14 + 3 unequal charges on the sphere S² with the logarithmic repulsion −ln r

17 classical particles lie on the unit sphere in ℝ³: 14 of kind A with charge q = 1 and 3 of kind B with charge q = 10. A pair at chord distance r has the energy qq′ times −ln r. Enclose the lowest total energy E₀.

Bounds are rounded outwards (lower ones down, upper ones up). Unless stated otherwise, gaps come from the printed bounds, and shares of the gap are rounded so that they add up.

With t = x·y = 1 − r²/2, two unit charges have f(t) = −½ ln(2 − 2t). The zonal polynomials of S² are P₁ = t, P₂ = (3t² − 1)/2, P₃ = (5t³ − 3t)/2, P₄ = (35t⁴ − 30t² + 3)/8, … By the addition theorem, Σ_ij z_i z_j P_k(t_ij) ≥ 0 for any weights z.

First take z = q. Then any h = Σ c_k P_k ≤ f with c₁, c₂, … ≥ 0 gives E₀ ≥ [1936c₀ − 314h(1)]/2, as Σq = 44 and Σq² = 314. That is the Delsarte–Yudin problem for M = 968/157 ≈ 6.166 equal particles. If their low multipoles vanished, a particle's partners would have Σ t^j = M⟨t^j⟩ − 1, with the uniform average ⟨t^j⟩, that is −1, 1.0552, −1, 0.2331, … The best h of degree m touches f at the nodes t of their Gauss or Radau rule, with weights w, and proves 157 Σ w f. The table uses the unrounded t and w.
m | t (w) | f(t) | lower bound
1 | −0.194 (5.17) | −0.4351 | −352.9
2 | −1 (1.05), 0.013 (4.11) | −0.6931, −0.3399 | −334.2
3 | −0.950 (1.17), 0.027 (4) | −0.6806, −0.3330 | −333.7

A single h touches f at the same t for all pairs, whatever their charges. Instead give pairs of the kinds a and b their own h_ab = c_ab + Σ G_k[a, b] P_k ≤ f. If the matrices G_k are positive semidefinite, each multipole term T_k = ½ Σ_ij q_i q_j G_k[a_i, a_j] P_k(t_ij) is nonnegative, and E is a constant plus Σ_pairs qq′(f − h_ab) + Σ T_k. A certificate of degree 4, checked in interval arithmetic, is
h_AA = −0.23068 + 0.6755 P₁ + 0.3082 P₂ + 0.1647 P₃ + 0.0694 P₄
h_AB = −0.27034 + 0.5496 P₁ + 0.1514 P₂ + 0.0227 P₃ − 0.007 P₄
h_BB = −0.31795 + 0.4472 P₁ + 0.0744 P₂ + 0.0032 P₃ + 0.0008 P₄
The G_k pass an exact positivity test, with determinants 2.3×10⁻⁵, 8.1×10⁻⁶, 1.2×10⁻⁵, 6.5×10⁻⁶. The constant is qq′c_ab for each pair, less ½q² Σ_k G_k[a, a] for each particle:
E₀ ≥ 91 × (−0.23068) + 420 × (−0.27034) + 300 × (−0.31795) − 7 × 1.2178 − 150 × 0.5256 = −317.28428.

Semidefinite programs give the best certificates. The middle columns are the dual optimum's nearest shell with at least 0.05 partners, as t (partners), and are uncertified.
degree | A around A | A around B | B around B | lower bound | seconds
1 | 0.123 (13) | −0.109 (14) | −0.403 (2) | −347.8 | 0.08
2 | 0.492 (9.99) | 0.113 (11.09) | −0.4 (2) | −325.4 | 0.1
4 | 0.731 (6.68) | 0.189 (9.43) | −0.378 (1.95) | −317.24 | 0.2
5 | 0.779 (5.57) | 0.253 (7.68) | −0.364 (1.97) | −315.41 | 0.2
7 | 0.826 (4.04) | 0.29 (7.05) | −0.37 (1.94) | −314.433 | 0.3
12 | 0.84 (3.26) | 0.317 (6.83) | −0.351 (1.57) | −314.1426 | 0.6
20 | 0.84 (3.26) | 0.317 (6.83) | −0.351 (1.57) | −314.1426 | 0.9

The best of 800 numerical descents (point group C2v) has its nearest pairs in these ranges (up to four in a row).
pairs | t (partners) | energy of all such pairs
A around A | 0.86 to 0.81 (3), 0.53 to 0.49 (1.71), 0.41 to 0.37 (0.86), 0.03 (0.29) | −17.8836
A around B | 0.35 to 0.24 (7.33), −0.1 (1.33), −0.18 to −0.22 (2.67), −0.59 (1.33) | −133.7872
B around B | −0.36 (1.33), −0.74 (0.67) | −162.3925
So −314.1426 ≤ E₀ ≤ −314.0633. Relative to the correlation energy (the 157.4 saved over random positions), the gap is 12% with a single h of degree 3, and with matrices 21% at degree 1, 7.2% at 2, 2.0% at 4, 0.86% at 5, 0.23% at 7, 0.050% at 12 and 0.050% at 20.

From unrounded values, the last gap comes from f − h on AB pairs (23%), T₈ (19%), T₉ (14%), T₇ (10%) and other terms, each no larger (34% in all). In the degree-20 certificate, the top eigenvectors of G₁, G₂, …, times the charges, weight a B 7.91, 4.52, 1.08, −1.24, −1.82, −0.86, 0.73, 1.74 times as much as an A, against the charge ratio 10.